Certifying the spin gap of an 11-site piece of the triangular lattice in the Hubbard model

The sites, with one orbital each, lie on a triangular grid:

   1   2       3
 4   5   6   7   8
   9  10      11

The 18 nearest-neighbour bonds are 1–2, 4–5–6–7–8, 9–10, 1–4, 1–5, 2–5, 2–6, 3–7, 3–8, 4–9, 5–9, 5–10, 6–10, 7–11 and 8–11. The Hamiltonian is H = −t Σ hᵢⱼ + Σ εᵢnᵢ + U Σ nᵢ↑nᵢ↓, where hᵢⱼ = Σσ (c†ᵢσ cⱼσ + h.c.) hops along a bond. Here t = 1 and U = 4, so energies are in units of t. The site energy εᵢ is 2 on sites 2 and 10, and 0 elsewhere.

For 13 electrons in this finite lattice model, E(S) is the lowest energy with total spin S. Which spin lies lowest, and by how much?

Bounds are rounded outwards (lower ones down, upper ones up). Gaps and ratios come from the rounded numbers.

The one-electron levels are −3.3795, −2.6284, −0.8413, −0.4142, 0, 0.8149, 1.3192, 1.5561, 1.9355, 2.4142 and 3.2235, so 13 free electrons leave an open shell, with one in the orbital at 1.3192. Site by site, the frontier orbital is (0.30, 0.06, 0.28, −0.45, 0.003, −0.26, 0.22, −0.59, 0.30, 0.06, 0.28) at 1.3192. The table has the first four of the five possible spins.

S | multiplets | free electrons | E(S) ≤ (Lanczos vector)
1/2 | 76,230 | −11.58 | 2.584
3/2 | 58,080 | −10.84 | 2.874
5/2 | 16,335 | −8.90 | 3.415
7/2 | 1,760 | −6.07 | 4.403

The trial states suggest Δ = E(3/2) − E(1/2) ≈ 0.290, but a positive lower bound on Δ needs a lower bound on E(3/2) above 2.584. We minimize ⟨H⟩ over moments for which ⟨A†B⟩ is a positive semidefinite matrix, and verify the dual solution in interval arithmetic. The sector enters as ⟨A†Z⟩ = 0 for Z = Σnᵢ − 13 and the total Sᶻ − S and S⁺, which annihilate a multiplet's top state. Moments are averaged over the four permutations of the sites that preserve H. Rung 0 draws A and B from 1, cᵢσ, nᵢ, nᵢ↑nᵢ↓, cᵢ↑cᵢ↓ and the spins Sᵢ, and each later rung adds a family, all together with adjoints, spin-rotated images and i ↔ j.

rung | added | moments | seconds | E(1/2) ≥ | E(3/2) ≥ | Δ ≥ | Δ ≤
0 | – | 431 and 431 | 0.3 | −2.225 | −1.580 | −4.164 | 5.099
1 | nᵢ↓cᵢ↑ on the 11 sites | 617 and 617 | 0.4 | 1.050 | 1.489 | −1.095 | 1.824
2 | Sᶻᵢcⱼ↑ + S⁻ᵢcⱼ↓ on the 18 bonds | 1791 and 1791 | 5.4 | 2.038 | 2.312 | −0.272 | 0.836
3 | Sᶻᵢcₖ↑ + S⁻ᵢcₖ↓ on the 16 pairs i, k two bonds apart | 3642 and 3642 | 32 | 2.224 | 2.506 | −0.078 | 0.650

No rung proves Δ > 0: the last leaves 0.368 between the bounds on E(3/2), which is 1.3 times the expected gap. The differences of each rung's two lower bounds, 0.439, 0.274 and 0.282 from rung 1 on, are only estimates. At rung 2, a rotation-invariant mixture with only ⟨S²⟩ ≥ 15/4 has 881 moments and gives E(3/2) ≥ 2.012, a loss of 0.300. Keeping Sᶻ = 3/2 but dropping the condition on S⁺ gives 2.311, a loss of 0.001.

Some uncertified moments at rung 3, beside the symmetry-averaged trial states', are:

moment | S = 1/2, optimum | S = 1/2, trial | S = 3/2, optimum | S = 3/2, trial
⟨Sᶻ₁⟩ | 0.077 | 0.134 | 0.145 | 0.137
⟨Sᶻ₂⟩ | 0.038 | −0.033 | 0.099 | −0.001
⟨Sᶻ₃⟩ | 0.004 | 0.001 | 0.074 | −0.020
⟨Sᶻ₄⟩ | 0.036 | 0.019 | 0.187 | 0.294
⟨Sᶻ₅⟩ | 0.120 | 0.289 | 0.253 | 0.355
⟨Sᶻ₆⟩ | −0.009 | 0.002 | 0.040 | 0.102
⟨Sᶻ₇⟩ | 0.049 | −0.008 | 0.159 | 0.229
⟨Sᶻ₈⟩ | 0.067 | −0.008 | 0.225 | 0.287
⟨h₁₂⟩ | 0.948 | 1.130 | 0.945 | 1.121
⟨h₁₄⟩ | 0.754 | 0.663 | 0.699 | 0.620
⟨h₁₅⟩ | 0.380 | 0.302 | 0.369 | 0.359
⟨h₂₅⟩ | 0.581 | 0.522 | 0.485 | 0.417
⟨h₂₆⟩ | 0.706 | 0.694 | 0.772 | 0.903
⟨h₃₇⟩ | 0.680 | 0.669 | 0.724 | 0.806
⟨h₃₈⟩ | 0.884 | 0.906 | 0.763 | 0.760
⟨h₄₅⟩ | 0.482 | 0.573 | 0.494 | 0.407
electrons per orbital at 0.8149 | 1.498 | 1.612 | 1.200 | 1.018
electrons per orbital at 1.3192 | 0.459 | 0.438 | 0.739 | 0.917
electrons per orbital at 1.5561 | 0.499 | 0.587 | 0.568 | 0.573
electrons per orbital at 1.9355 | 0.434 | 0.488 | 0.530 | 0.675
electrons per orbital at 2.4142 | 0.542 | 0.323 | 0.592 | 0.316

For other values of U the first rungs give these lower bounds on Δ.

U | E(1/2) ≤ | E(3/2) ≤ | difference | rung 1 | rung 2
−8 | −53.259 | −47.437 | 5.822 | 4.692 | 4.943
−2 | −20.716 | −19.316 | 1.400 | 1.134 | 1.231
1 | −7.480 | −6.905 | 0.575 | 0.470 | 0.528
2 | −3.709 | −3.292 | 0.417 | −0.014 | 0.241
8 | 12.486 | 12.664 | 0.178 | −2.113 | −0.704
16 | 29.547 | 29.531 | −0.016 | −2.646 | −0.873